Bounds on the magnetization of the Hubbard model on the dimerized zigzag ladder at n = 1

Spin-½ electrons move on an infinite one-dimensional lattice with sites A and B in each cell. Each cell's bonds, with the far end's cell offset in brackets, are of three types:
  α (strong): A–B, with t = 1
  β (weak): B–A(1), with t = 0.5
  γ (second neighbours): A–A(1), B–B(1), with t = −0.5
Each site has four bonds.

  H = −Σ_bonds t T_ij + Σ_sites U d_i,

with T_ij = Σ_σ (c†_iσ c_jσ + h.c.), n_i = n_i↑ + n_i↓ and d_i = n_i↑ n_i↓. Here U = 2. There is n = 1 electron per site. Let m be twice the total Sᶻ per site, and e(m) the lowest energy per site at that m. How large can m be in a ground state, with and without a field term −b m?

Bounds are rounded outwards (lower ones down, upper ones up), the lines' intercepts down and trial values Φ up. Percentages come from the printed numbers, and the percentage of saturation is rounded up.

Lower bounds come from Anderson's argument. In a symmetry-averaged state equivalent terms have equal means, so one cell of H − μ Σ n_i − 2bSᶻ has the same mean as any cluster operator h with the same total coefficient for each type of term. That mean is at least the lowest level of h over all particle numbers. All sites are equivalent. The coefficients are optimized on the sites A0 B0 A1 B1, and then on A0 B0 A1 B1 A2 B2 A3, there with T_ij and S_i·S_j allowed on further pairs (S_i the spin at i), in 6 s a point. Sites are named by position, so B1 is site B of cell 1. Upper bounds are from matrix-product states of bond dimension up to 56. The gap between the two is given relative to the energy 0.6814 that the lowest trial state gains over uncorrelated sites, filled at random so as to minimize just the on-site terms. These have energy 0.

At m = 1/4, with sites numbered from 1 as listed, the coefficients on four sites, at μ = 0.56 and b = 0.06, round to
  h = −(T_12 + T_34)/2 − 0.5 T_23 + (T_13 + T_24)/2 + 1.51(d_1 + d_4)/2 + 2.49(d_2 + d_3)/2 − 0.46(n_1 + n_4)/2 − 0.66(n_2 + n_3)/2 − 0.12(Sᶻ_1 + Sᶻ_4)/2 − 0.12(Sᶻ_2 + Sᶻ_3)/2.
With 0, 1, 2, … electrons the lowest levels are about 0.00, −1.08, −1.96, −2.597, −2.602, −2.554, −2.10, −0.33, 1.76. The proved minimum gives e ≥ [−2.6023 + 0.56 × 2 + 0.06 × 0.5]/2 ≥ −0.7262. A separate certificate, not shown, has less rounded coefficients, and its own minimum over all particle numbers gives −0.7250.

At m = 3/4, the coefficients on four sites, at μ = 1.18 and b = 1.34, round to
  h = −(T_12 + T_34)/2 − 0.5 T_23 + (T_13 + T_24)/2 + 2(d_1 + d_4)/2 + 2(d_2 + d_3)/2 − 0.68(n_1 + n_4)/2 − 1.68(n_2 + n_3)/2 − 2.68(Sᶻ_1 + Sᶻ_4)/2 − 2.68(Sᶻ_2 + Sᶻ_3)/2.
The levels are about 0.00, −2.01, −4.02, −5.030, −5.043, −4.96, −4.38, −3.05, −0.72. The proved minimum gives e ≥ [−5.0430 + 1.18 × 2 + 1.34 × 1.5]/2 = −0.3365. A separate certificate with less rounded coefficients gives −0.3358.

The table's other lower bounds, including all those on 7 sites, come from separate certificates that are not shown. Unless stated otherwise, what follows uses the better lower bound in each row. Full polarization is m = 1. Each certificate holds at every m, as a line of slope b below e(m).
m | lower bound, 4 sites | lower bound, 7 sites | upper bound | gap | the better bound's line
0 | −0.7398 | −0.6935 | −0.6814 | 1.8% | −0.6935
1/4 | −0.7250 | −0.6711 | −0.6381 | 4.8% | −0.7149 + 0.175m
1/3 | −0.7198 | −0.6485 | −0.6118 | 5.4% | −0.7685 + 0.36m
1/2 | −0.6716 | −0.5615 | −0.5226 | 5.7% | −0.9375 + 0.752m
2/3 | −0.4477 | −0.4041 | −0.3773 | 3.9% | −1.1015 + 1.046m
3/4 | −0.3358 | −0.3089 | −0.2890 | 2.9% | −1.2352 + 1.235m
The fully polarized state is a single product state, with e(1) = 0 exactly.

Without a field, no line may lie above a trial energy at the ground state's m. Here the state with m = 0 reaches −0.6814, so m ≤ (−0.6814 + 0.7149)/0.175 ≤ 0.20. That is 20% of saturation at most. By convexity and spin reversal e(0) is the minimum, so full polarization costs at least 0.0000 + 0.6814 = 0.6814 and at most 0.0000 + 0.6935 = 0.6935 per site. To beat the state with m = 3/4, saturation needs b ≥ (0.0000 + 0.2890)/0.25 ≥ 1.156.

In a field, m minimizes e − bm. A line a + sm and a trial value Φ of e − bm then require a + (s − b)m ≤ Φ.
  At b = 0.2 the state with m = 1/4 reaches −0.6881, so m ≤ (−0.6881 + 0.9375)/(0.752 − 0.2) ≤ 0.46.
  At b = 0.5 the state with m = 1/3 reaches −0.7784, so m ≥ (−0.7784 + 0.7149)/(0.175 − 0.5) ≥ 0.19 and m ≤ (−0.7784 + 1.1015)/(1.046 − 0.5) ≤ 0.60.
  At b = 0.7 the state with m = 1/2 reaches −0.8726, so m ≥ (−0.8726 + 0.7685)/(0.36 − 0.7) ≥ 0.30 and m ≤ (−0.8726 + 1.1015)/(1.046 − 0.7) ≤ 0.67.
  At b = 1 the state with m = 2/3 reaches −1.0439, so m ≥ (−1.0439 + 0.7685)/(0.36 − 1) ≥ 0.43 and m ≤ (−1.0439 + 1.2352)/(1.235 − 1) ≤ 0.82.

Convexity also brackets the field that holds a given m between chords:
  m = 1/4: b ≥ (−0.6711 + 0.6814)/0.25 ≥ 0.04 and b ≤ (−0.5226 + 0.6711)/0.25 ≤ 0.60
  m = 1/3: b ≥ (−0.6485 + 0.6814)/(1/3) ≥ 0.09 and b ≤ (−0.5226 + 0.6485)/(1/6) ≤ 0.76
  m = 1/2: b ≥ (−0.5615 + 0.6381)/0.25 ≥ 0.30 and b ≤ (−0.2890 + 0.5615)/0.25 ≤ 1.09
  m = 2/3: b ≥ (−0.4041 + 0.5226)/(1/6) ≥ 0.71 and b ≤ (0.0000 + 0.4041)/(1/3) ≤ 1.22
  m = 3/4: b ≥ (−0.3089 + 0.5226)/0.25 ≥ 0.85 and b ≤ (0.0000 + 0.3089)/0.25 ≤ 1.24